Confining the equilibrium size of ³Σu⁺ in two electrons on four charges 1/2 (line)

Two electrons move in the continuum around fixed point charges: X(1), X(2), X(3) and X(4) lie on a line in that order, with spacing R. In atomic units Ĥ = h₁ + h₂ + 1/r₁₂ + C/R, with h = −∇²/2 − (1/2)/r_X(1) − (1/2)/r_X(2) − (1/2)/r_X(3) − (1/2)/r_X(4). Here C/R is the centres' exact repulsion, so C is 3·(1/4)/1 + 2·(1/4)/2 + (1/4)/3 ≈ 1.083. The point group is D∞h, of whose rotations about the z axis only multiples of 45° are used to sort the states. E(R) is the lowest level in ³Σu⁺ (transforming like z). Where is its minimum, with the shape held fixed?

Bounds are rounded outwards (lower ones down, upper ones up), C is rounded down in the bound for small R, and each chord's constant term comes from its rounded slope. Gaps and percentages come from the printed numbers, and the gaps are rounded up.

At each size, h is replaced by certified lower bounds on its levels, and 1/r₁₂ by the smaller (Q r₁₂ Q)⁻¹ on a set Q of orbital pairs. That is Bazley's lower bound on E, and it also gives a ρ below the next level. A normalized ψ of K correlated Gaussians gives the upper bound λ, with residual r = (Ĥ − λ)ψ. For a shift c that makes Ĥ + c positive, (Ĥ − E)(Ĥ − ρ)/(Ĥ + c) ≥ 0. This weighted form of Temple's inequality puts E within the gap μ(ρ + c)/(ρ − λ) of λ, for a certified μ ≥ ⟨r|(Ĥ + c)⁻¹|r⟩, rounded up far enough to cover the rounding of λ. An uncertified scan with a small basis locates the well and guides the choice of sizes. At R = 2.45, where ρ = −0.277 and c = 1.448:

K | λ | weighted gap
8 | −0.4592 | 0.00474·1.171/0.1822 ≤ 0.0305
16 | −0.46089 | 0.00123·1.171/0.18389 ≤ 0.00784
32 | −0.46136 | 0.000198·1.171/0.18436 ≤ 0.00126
64 | −0.461435 | 2.04×10⁻⁵·1.171/0.184435 ≤ 0.000130
128 | −0.46144279 | 1.53×10⁻⁶·1.171/0.18444279 ≤ 0.00000972
256 | −0.46144324 | 2.31×10⁻⁷·1.171/0.18444324 ≤ 0.00000147

The well's lowest upper bound is U = −0.46144324, at R = 2.45. Other sizes, each with its own c, can do with fewer Gaussians where they lie well above that:

R | Bazley | ρ | K | λ | weighted gap | best lower bound L | seconds
1.4 | −0.3804 | −0.200 | 8 | −0.3748 | 0.00691·1.617/0.1748 ≤ 0.0640 | −0.3804 | 20
2.1 | −0.4582 | −0.272 | 64 | −0.456311 | 1.88×10⁻⁵·1.263/0.184311 ≤ 0.000129 | −0.456440 | 28
2.35 | −0.4628 | −0.274 | 128 | −0.4610824 | 1.64×10⁻⁶·1.196/0.1870824 ≤ 0.0000105 | −0.4610929 | 32
2.425 | −0.4630 | −0.277 | 256 | −0.46141940 | 2.42×10⁻⁷·1.167/0.18441940 ≤ 0.00000154 | −0.46142094 | 86
2.443 | −0.4629 | −0.277 | 256 | −0.46144077 | 1.78×10⁻⁷·1.17/0.18444077 ≤ 0.00000113 | −0.46144190 | 91
2.45 | −0.4629 | −0.277 | 256 | −0.46144324 | 2.31×10⁻⁷·1.171/0.18444324 ≤ 0.00000147 | −0.46144471 | 89
2.461 | −0.4631 | −0.277 | 256 | −0.46144073 | 2.38×10⁻⁷·1.173/0.18444073 ≤ 0.00000152 | −0.46144225 | 83
2.48 | −0.4630 | −0.278 | 256 | −0.46141833 | 2.19×10⁻⁷·1.156/0.18341833 ≤ 0.00000139 | −0.46141972 | 88
2.55 | −0.4631 | −0.279 | 128 | −0.4611502 | 1.66×10⁻⁶·1.147/0.1821502 ≤ 0.0000105 | −0.4611607 | 37
2.85 | −0.4588 | −0.282 | 64 | −0.457410 | 1.98×10⁻⁵·1.068/0.175410 ≤ 0.000121 | −0.457531 | 23
4.2 | −0.4219 | −0.303 | 8 | −0.4187 | 0.00515·0.76/0.1157 ≤ 0.0339 | −0.4219 | 18
9 | −0.3255 | −0.300 | 8 | −0.3210 | 0.00663·0.72/0.0210 ≤ 0.2274 | −0.3255 | 18

Scaling lengths by R turns R²Ĥ into a kinetic energy plus R times a fixed potential, so R²E is concave and lies above its chords. Between sizes a and b, R²(E − U) is therefore at least its own chord less |U|(R − a)(b − R). Give each size with L > U the reach w = R√((L − U)/|U|), rounded down. By Cauchy–Schwarz, E stays above U between two sizes whose reaches add up to more than the step between them:

R | L − U | w | w + next w, against the step
1.4 | 0.08104324 | 0.586 | 0.804 > 0.7
2.1 | 0.00500324 | 0.218 | 0.2827 > 0.25
2.35 | 0.00035034 | 0.0647 | 0.0815 > 0.075
2.425 | 0.00002230 | 0.0168 | 0.02096 > 0.018
2.443 | 0.00000134 | 0.00416 | —
2.45 | −0.00000147 | no reach | —
2.461 | 0.00000099 | 0.0036 | 0.0213 > 0.019
2.48 | 0.00002352 | 0.0177 | 0.0807 > 0.07
2.55 | 0.00028254 | 0.063 | 0.325 > 0.3
2.85 | 0.00391224 | 0.262 | 1.482 > 1.35
4.2 | 0.03954324 | 1.22 | 6.1 > 4.8
9 | 0.13594324 | 4.88 | —

For small R, uniting the centres and dropping the electrons' repulsion (1s 2s, charge 2) gives E ≥ −2.5 + 1.0833/R, which is at least 0.20 up to R = 0.4. Its reach there is 0.478, and 1.064 > 1 joins it to R = 1.4. Over R ≤ 9, then, E is lowest between R = 2.443 and 2.461 (±0.37%), which proves a local minimum. The chords there, rounded down to R²E ≥ 2.76777788 − 2.26024480R and 2.77893940 − 2.26480052R, keep E above −0.4614448 and −0.4614460, so that minimum is in [−0.4614460, −0.46144324]. Reaching R = 9 from there costs at least 0.13594324. The minimum is between 0.21144324 and 0.2114460 below separated centres with one 1s electron on a charge 1/2 and one 1s electron on another charge 1/2 (−1/8 − 1/8 = −0.25), a depth known to ±0.00065%. Other ways of breaking up, or of changing shape, may lie lower. Bazley's bounds alone first exceed U at R = 2.1 and 2.85, going outwards.